17 + 3 unequal charges on the sphere S³ with the Coulomb repulsion 1/r

20 classical particles lie on the unit sphere in ℝ⁴: 17 of kind A with charge q = 1 and 3 of kind B with charge q = 6. A pair at chord distance r has the energy qq′ times 1/r. Enclose the lowest total energy E₀.

Bounds are rounded outwards (lower ones down, upper ones up). Unless stated otherwise, gaps come from the printed bounds, and shares of the gap are rounded so that they add up.

With t = x·y = 1 − r²/2, two unit charges have f(t) = 1/(2 − 2t)^(1/2). The zonal polynomials of S³ are P₁ = t, P₂ = (4t² − 1)/3, P₃ = 2t³ − t, P₄ = (16t⁴ − 12t² + 1)/5, … By the addition theorem, Σ_ij z_i z_j P_k(t_ij) ≥ 0 for any weights z.

First take z = q. Then any h = Σ c_k P_k ≤ f with c₁, c₂, … ≥ 0 gives E₀ ≥ [1225c₀ − 125h(1)]/2, as Σq = 35 and Σq² = 125. That is the Delsarte–Yudin problem for M = 49/5 ≈ 9.8 equal particles. If their low multipoles vanished, a particle's partners would have Σ t^j = M⟨t^j⟩ − 1, with the uniform average ⟨t^j⟩, that is −1, 1.45, −1, 0.225, … The best h of degree m touches f at the nodes t of their Gauss or Radau rule, with weights w, and proves 62.5 Σ w f. The table uses the unrounded t and w.
m | t (w) | f(t) | lower bound
1 | −0.114 (8.8) | 0.6701 | 368.5
2 | −1 (1.43), 0.058 (7.37) | 0.5000, 0.7284 | 380.2
3 | −3/4 (2.4), 1/8 (6.4) | 0.5345, 0.7559 | 382.54

A single h touches f at the same t for all pairs, whatever their charges. Instead give pairs of the kinds a and b their own h_ab = c_ab + Σ G_k[a, b] P_k ≤ f. If the matrices G_k are positive semidefinite, each multipole term T_k = ½ Σ_ij q_i q_j G_k[a_i, a_j] P_k(t_ij) is nonnegative, and E is a constant plus Σ_pairs qq′(f − h_ab) + Σ T_k. A certificate of degree 4, checked in interval arithmetic, is
h_AA = 0.80189 + 0.5252 P₁ + 0.3535 P₂ + 0.2039 P₃ + 0.0737 P₄
h_AB = 0.76791 + 0.4084 P₁ + 0.181 P₂ + 0.0428 P₃ − 0.0084 P₄
h_BB = 0.73289 + 0.3176 P₁ + 0.0927 P₂ + 0.009 P₃ + 0.001 P₄
The G_k pass an exact positivity test, with determinants 1.3×10⁻⁵, 8.5×10⁻⁶, 3.3×10⁻⁶, 3.1×10⁻⁶. The constant is qq′c_ab for each pair, less ½q² Σ_k G_k[a, a] for each particle:
E₀ ≥ 136 × 0.80189 + 306 × 0.76791 + 108 × 0.73289 − 8.5 × 1.1563 − 54 × 0.4203 = 390.66487.

Semidefinite programs give the best certificates. The middle columns are the dual optimum's nearest shell with at least 0.05 partners, as t (partners), and are uncertified.
degree | A around A | A around B | B around B | lower bound | seconds
1 | 0.041 (16) | −0.115 (17) | −0.296 (2) | 370.1 | 0.08
2 | 0.299 (12.93) | 0.044 (14.29) | −0.288 (2) | 383.58 | 0.1
4 | 0.551 (7.15) | 0.141 (12.51) | −0.272 (1.75) | 390.705 | 0.2
5 | 0.579 (6.39) | 0.187 (10.38) | −0.246 (1.92) | 391.516 | 0.2
9 | 0.58 (6.46) | 0.186 (10.17) | −0.242 (2) | 391.519 | 0.4
16 | 0.58 (6.46) | 0.186 (10.17) | −0.242 (2) | 391.519 | 0.8

The best of 800 numerical descents has its nearest pairs in these ranges (up to four in a row).
pairs | t (partners) | energy of all such pairs
A around A | 0.65 to 0.56 (6), 0.26 (0.71), 0.19 (0.71), −0.08 to −0.1 (2.82) | 111.1179
A around B | 0.24 to 0.15 (10), −0.55 to −0.56 (6), −1 (1) | 211.8941
B around B | −0.24 (2) | 68.6565
So 391.519 ≤ E₀ ≤ 391.669. Relative to the correlation energy (the 75.19 saved over random positions), the gap is 12% with a single h of degree 3, and with matrices 29% at degree 1, 11% at 2, 1.3% at 4, 0.20% at 5, 0.20% at 9 and 0.20% at 16.

From unrounded values, the last gap comes from f − h on AA pairs (38%), T₄ (20%), T₉ (14%), f − h on AB pairs (12%) and other terms, each no larger (16% in all). In the degree-16 certificate, the top eigenvectors of G₁, G₂, …, times the charges, weight a B 4.59, 2.95, 1.06, −0.7, −1.64 times as much as an A, against the charge ratio 6.